³⁵P in the s1/2–d3/2–f7/2 shell model with a Gaussian force

³⁵P is modelled as one proton and six neutrons outside an inert ²⁸Si core, in the finite basis of the orbits 1s1/2, 0d3/2 and 0f7/2 at ε = 0, 1.3 and 3.6 MeV. They interact only through the force v exp(−r₁₂²/b²), for oscillator orbitals of length b, with v = −36, −24, 0 and 0 MeV in triplet-even, singlet-even, triplet-odd and singlet-odd states. Bound the ground-state energy E, the lowest of 4,031 levels.

Bounds are rounded outwards (lower ones down, upper ones up). Gaps come from the printed numbers, and each set of other percentages is rounded to sum to 100%, counting any unlisted rest.

Some diagonal elements of the interaction V, in MeV:
d3/2–d3/2, J = 0…3: −1.32, −1.64, −0.42, −2.36
d3/2–f7/2, J = 2…5: −2.90, −1.57, −0.97, −2.21 (T = 0) and −0.04, −0.27, −0.04, −1.21 (T = 1)
f7/2–f7/2, J = 0…7: −1.58, −1.42, −0.67, −1.04, −0.33, −1.00, −0.22, −2.33
Between J = 0 pairs in s1/2, d3/2, f7/2, V ≈ [−1.95, −0.52, −0.63; −0.52, −1.32, −1.23; −0.63, −1.23, −1.58].

Average over all determinants of protons (s1/2)¹, neutrons (s1/2)² (d3/2)⁴. Pair counts times means of the unrounded V, isospin 0 then 1, are 1.5·(−2.930) + 1.5·(−1.953) for s1/2–s1/2, 2·(−2.085) + 10·(−0.463) for s1/2–d3/2 and 6·(−0.566) for d3/2–d3/2. With Σε = 5.2, this centroid gives E ≤ −14.32.

H is the sum over 21 pairs of V + (ε₁ + ε₂)/6, whose lowest eigenvalues, with their (J, T), are at least −3.605 (1⁺, 0), −2.851 (1⁺, 0), −2.728 (0⁺, 1) and −2.083 (2⁻, 0). So E ≥ 21·(−3.605) ≥ −75.71. By Sasaki's bound one pair state holds at most (7 − 1)/2 = 3 pairs, so filling the multiplets gives E ≥ 9·(−3.605) + 9·(−2.851) + 3·(−2.728) ≥ −66.29.

Minimizing ⟨H⟩ over two-body density matrices that obey necessary conditions gives a lower bound. Coupled to good angular momentum, the matrix has 47 entries, with ⟨T²⟩ ≥ 35/4. D, Q and G require ⟨O†O⟩ ≥ 0 for O = aa, a†a† and a†a, and T1 and T2 require ⟨O†O + OO†⟩ ≥ 0 for a†a†a† and a†a†a, in blocks labelled by the rank, parity and isospin of O. Where a row's optimum clearly violates a block not yet imposed, one is named. The last row gives up isospin averaging, to fix exactly Z = 1 valence proton.
conditions | blocks, largest size | E ≥ | gap | violated eigenvalue | time
D | 18, 4 | −60.341 | 1143% | G(1⁺, 0): −3.6 | 20 ms
DQ | 36, 4 | −58.764 | 1103% | G(1⁺, 0): −2.2 | 50 ms
DG | 42, 5 | −18.113 | 79% | Q(2⁺, 0): −0.11 | 60 ms
DQG | 60, 5 | −17.607 | 66% | T2(3/2⁺, 1/2): −0.22 | 80 ms
+T1 | 93, 13 | −17.255 | 58% | T2(3/2⁺, 1/2): −0.13 | 0.2 s
+T2 | 132, 38 | −16.671 | 43% | – | 1 s
+sharp Z | 144, 76 | −14.998 | 0.76% | – | 13 s
From above, Hartree–Fock (0.1 s) gives −14.325 and diagonalization in the better parity sector (2,021 states, 70 ms) gives −14.968. So −14.998 ≤ E ≤ −14.968 MeV, with the lower bound from the +sharp Z row, whose own certificate isn't printed. Gaps to that upper bound are shares of 3.97 MeV, the depth of V's lowest eigenvalue.

In the trial state, the DQG certificate's squares make up its gap of 2.639 MeV (G 70%, D 26%, Q 4%). Of its 24 G blocks, these matter most. Listed, from unrounded values, are the lowest eigenvalue at the DQ optimum, the MeV lost if the block is dropped, its squares' value in the trial state, and the main transitions in its leading square.
block | eigenvalue | loss | value | transitions
(1⁺, 0) | −2.16 | 5.6 | 1.04 | 55% f7/2→f7/2, 18% s1/2→s1/2, 16% d3/2→d3/2
(2⁻, 0) | −0.73 | 1.4 | 0.10 | 93% f7/2→d3/2, 7% d3/2→f7/2
(3⁻, 0) | −1.14 | 0.67 | 0.41 | 73% f7/2→s1/2, 15% f7/2→d3/2, 8% s1/2→f7/2
(2⁺, 0) | −1.66 | 0.31 | 0.14 | 64% d3/2→s1/2, 26% d3/2→d3/2, 10% s1/2→d3/2
(3⁺, 0) | −1.18 | 0.24 | 0.01 | 100% f7/2→f7/2
(4⁻, 0) | −0.99 | 0.12 | 0.02 | 97% f7/2→d3/2
(5⁻, 0) | −0.91 | 0.10 | 0.10 | 92% f7/2→d3/2, 8% d3/2→f7/2
(0⁺, 1) | 0.29 | 0.0051 | 0.03 | 82% s1/2→s1/2, 10% f7/2→f7/2, 8% d3/2→d3/2

The orbits' occupations (uncertified), and the number of pairs in the fullest J = 0 isotriplet, with I the total spin:
optimum | s1/2 | d3/2 | f7/2 | pairs | ⟨I²⟩
DQ | 2.37 | 2.68 | 1.95 | 17.50 | −205.8
DQG | 2.68 | 3.34 | 0.97 | 2.33 | 0.0
+T1 | 2.78 | 3.12 | 1.09 | 2.34 | 0.0
+T2 | 3.04 | 3.45 | 0.51 | 2.10 | 0.4
Hartree–Fock | 3.00 | 4.00 | 0 | 1.50 | 0.8
diagonalization | 2.96 | 3.83 | 0.21 | 1.48 | 0.8
The +T2 optimum is still no state, as an odd number of nucleons has ⟨I²⟩ ≥ 3/4.

With ⟨H⟩ ≤ −14.96 added, the last rung proves that the lowest state has, on average, 2.90 to 2.99 nucleons in s1/2, 3.69 to 3.91 in d3/2 and 0.13 to 0.37 in f7/2. So d3/2 holds at least 0.09 fewer than the 4 of simple filling.